Critical couplings of the tail 1/r⁴ + 4/r⁸ outside a hard core, from Birman–Schwinger traces

In the continuum in three dimensions, H = −∇² − g v(r) (ħ = 1, mass ½), with v(r) = 1/r⁴ + 4/r⁸ outside a hard core at r = 1, where the wavefunction vanishes. Bound states with ℓ = 3 appear at couplings g₁ < g₂ < …. Bound the first two from the sums Tₙ = Σⱼ gⱼ⁻ⁿ, then repeat for ℓ = 4 and for ℓ = 5.

Bounds are rounded outwards (lower ones down, upper ones up). Percentages come from the printed numbers.

At zero energy the decaying radial function is f/r⁴, with f″ − 6f′/r = −g v f and f(∞) = 1. It fits the core when the Jost function D(g) = f(1) vanishes. In f = Σ(−g)ⁿfₙ, with f₀ = 1, the step from v fₙ to fₙ₊₁ turns r^(−p) into r^(2−p)/((p − 2)(p + 5)). With D = Σ(−g)ⁿdₙ:

v f₀ = 1/r⁴ + 4/r⁸
f₁ = 1/(18r²) + 2/(39r⁶)
d₁ = 1/18 + 2/39 = 25/234 ≈ 0.1068376
v f₁ = 1/(18r⁶) + 32/(117r¹⁰) + 8/(39r¹⁴)
f₂ = 1/(792r⁴) + 4/(1755r⁸) + 2/(2223r¹²)
d₂ = 1/792 + 4/1755 + 2/2223 = 13033/2934360 ≈ 0.004441514
v f₂ = 1/(792r⁸) + 283/(38610r¹²) + 334/(33345r¹⁶) + 8/(2223r²⁰)
f₃ = 1/(61776r⁶) + 283/(6563700r¹⁰) + 167/(4901715r¹⁴) + 4/(500175r¹⁸)
d₃ = 1/61776 + 283/6563700 + 167/4901715 + 4/500175 ≈ 0.0001013704
d₄ ≈ 1.479398×10⁻⁶, d₅ ≈ 1.507859×10⁻⁸, d₆ ≈ 1.137549×10⁻¹⁰

Decimals are shown rounded, and later steps use unrounded values. D is the determinant Π(1 − g/gⱼ) of a positive kernel, so T₁ = d₁, T₂ = d₁T₁ − 2d₂, and so on by Newton's identities:

T₂ = 625/54756 − 13033/1467180 = 72419/28610010 ≈ 0.002531247
T₃ = 362095/1338948468 − 65165/137328048 + 7433453/24443218800 ≈ 0.0001000227
T₄ ≈ 0.000010686189 − 0.000011242568 + 0.000010830166 − 5.917592×10⁻⁶ ≈ 4.356195×10⁻⁶
T₅ ≈ 1.950841×10⁻⁷, T₆ ≈ 8.817265×10⁻⁹

Positivity means Tₙ^(−1/n) < g₁ < Tₙ₋₁/Tₙ. By Bonferroni's inequalities, the first zero of D cut off at order n is a lower bound for odd n and an upper one for even n. A validated node count gives 22.0121 < g₁ < 22.0122, and brackets give each printed bound's relative error, from the middle of that interval.

n | Tₙ^(−1/n) | Tₙ₋₁/Tₙ | zero at order n
1 | 9.3 (58%) | none | 9.3 (58%)
2 | 19.8 (10%) | 42.3 (92%) | none
3 | 21.54 (2.1%) | 25.4 (15%) | 16.2 (26%)
4 | 21.88 (0.60%) | 22.97 (4.4%) | none
5 | 21.976 (0.16%) | 22.33 (1.4%) | 21.17 (3.8%)
6 | 22.001 (0.051%) | 22.13 (0.54%) | 22.17 (0.72%)

Four traces also define a 2×2 Ritz problem, (T₁ − gT₂)(T₃ − gT₄) = (T₂ − gT₃)², or g² − 207.6430g + 4186.629 = 0. Its roots G₁ ≈ 22.6287 and G₂ ≈ 185.014 give g₁ ≤ 22.63, 1.6 times closer than T₃/T₄, and g₂ ≤ 186. Taking G₂⁻⁴ ≈ 8.53×10⁻¹⁰ out of T₄ raises that trace's bound from 21.8888 to g₁ ≥ 21.8899, which removes 0.89% of its error. Taking G₁⁻³ ≈ 0.000086302 out of T₃ gives g₂ ≥ 41.7, which is 28% below the node count's g₂ ≈ 58.218.

For ℓ = 4, the divisor is (p − 2)(p + 7):
v f₀ = 1/r⁴ + 4/r⁸
f₁ = 1/(22r²) + 2/(45r⁶)
d₁ = 1/22 + 2/45 = 89/990 ≈ 0.08989899
v f₁ = 1/(22r⁶) + 112/(495r¹⁰) + 8/(45r¹⁴)
f₂ = 1/(1144r⁴) + 14/(8415r⁸) + 2/(2835r¹²)
d₂ = 1/1144 + 14/8415 + 2/2835 = 178819/55135080 ≈ 0.003243289
v f₂ = 1/(1144r⁸) + 1129/(218790r¹²) + 3902/(530145r¹⁶) + 8/(2835r²⁰)
f₃ = 1/(102960r⁶) + 1129/(41570100r¹⁰) + 1951/(85353345r¹⁴) + 4/(688905r¹⁸)
d₃ = 1/102960 + 1129/41570100 + 1951/85353345 + 4/688905 ≈ 0.00006553569
d₄ ≈ 8.590667×10⁻⁷
T₂ = 7921/980100 − 178819/27567540 = 1209371/758107350 ≈ 0.001595250
T₃ ≈ 0.000143411393 − 0.000291568408 + 0.000196607070 ≈ 0.00004845006
T₄ ≈ 4.3556110×10⁻⁶ − 5.1738579×10⁻⁶ + 5.8915923×10⁻⁶ − 3.4362668×10⁻⁶ ≈ 1.637079×10⁻⁶
Then g² − 264.5609g + 6855.346 = 0, so 27.95 ≤ g₁ ≤ 29.12 and, from T₃, 50.1 ≤ g₂ ≤ 236.

For ℓ = 5, the divisor is (p − 2)(p + 9):
v f₀ = 1/r⁴ + 4/r⁸
f₁ = 1/(26r²) + 2/(51r⁶)
d₁ = 1/26 + 2/51 = 103/1326 ≈ 0.07767722
v f₁ = 1/(26r⁶) + 128/(663r¹⁰) + 8/(51r¹⁴)
f₂ = 1/(1560r⁴) + 16/(12597r⁸) + 2/(3519r¹²)
d₂ = 1/1560 + 16/12597 + 2/3519 = 5071/2045160 ≈ 0.002479513
v f₂ = 1/(1560r⁸) + 161/(41990r¹²) + 4910/(869193r¹⁶) + 8/(3519r²⁰)
f₃ = 1/(159120r⁶) + 23/(1259700r¹⁰) + 491/(30421755r¹⁴) + 4/(918459r¹⁸)
d₃ = 1/159120 + 23/1259700 + 491/30421755 + 4/918459 ≈ 0.00004503777
d₄ ≈ 5.368894×10⁻⁷
T₂ = 10609/1758276 − 5071/1022580 = 688153/640305510 ≈ 0.001074726
T₃ = 70879759/849045106260 − 522313/2711882160 + 28608271/211735414800 ≈ 0.00002599338
T₄ ≈ 2.01909358×10⁻⁶ − 2.66479674×10⁻⁶ + 3.49840877×10⁻⁶ − 2.14755768×10⁻⁶ ≈ 7.051479×10⁻⁷
Then g² − 326.5578g + 10513.56 = 0, so 34.51 ≤ g₁ ≤ 36.3 and, from T₃, 58.7 ≤ g₂ ≤ 291.

In these two cases node counts give g₁ ≈ 28.159 and 34.818, and g₂ ≈ 70.149 and 82.465, so g₂/g₁ goes from 2.64 to 2.49 and 2.37. Bargmann's 1/T₁ now falls short of g₁ by 60% and 63%, and T₂^(−1/2) by 11% and 12%. Since 36.3 < 41.7, the first ℓ = 5 level binds before the second ℓ = 3 level.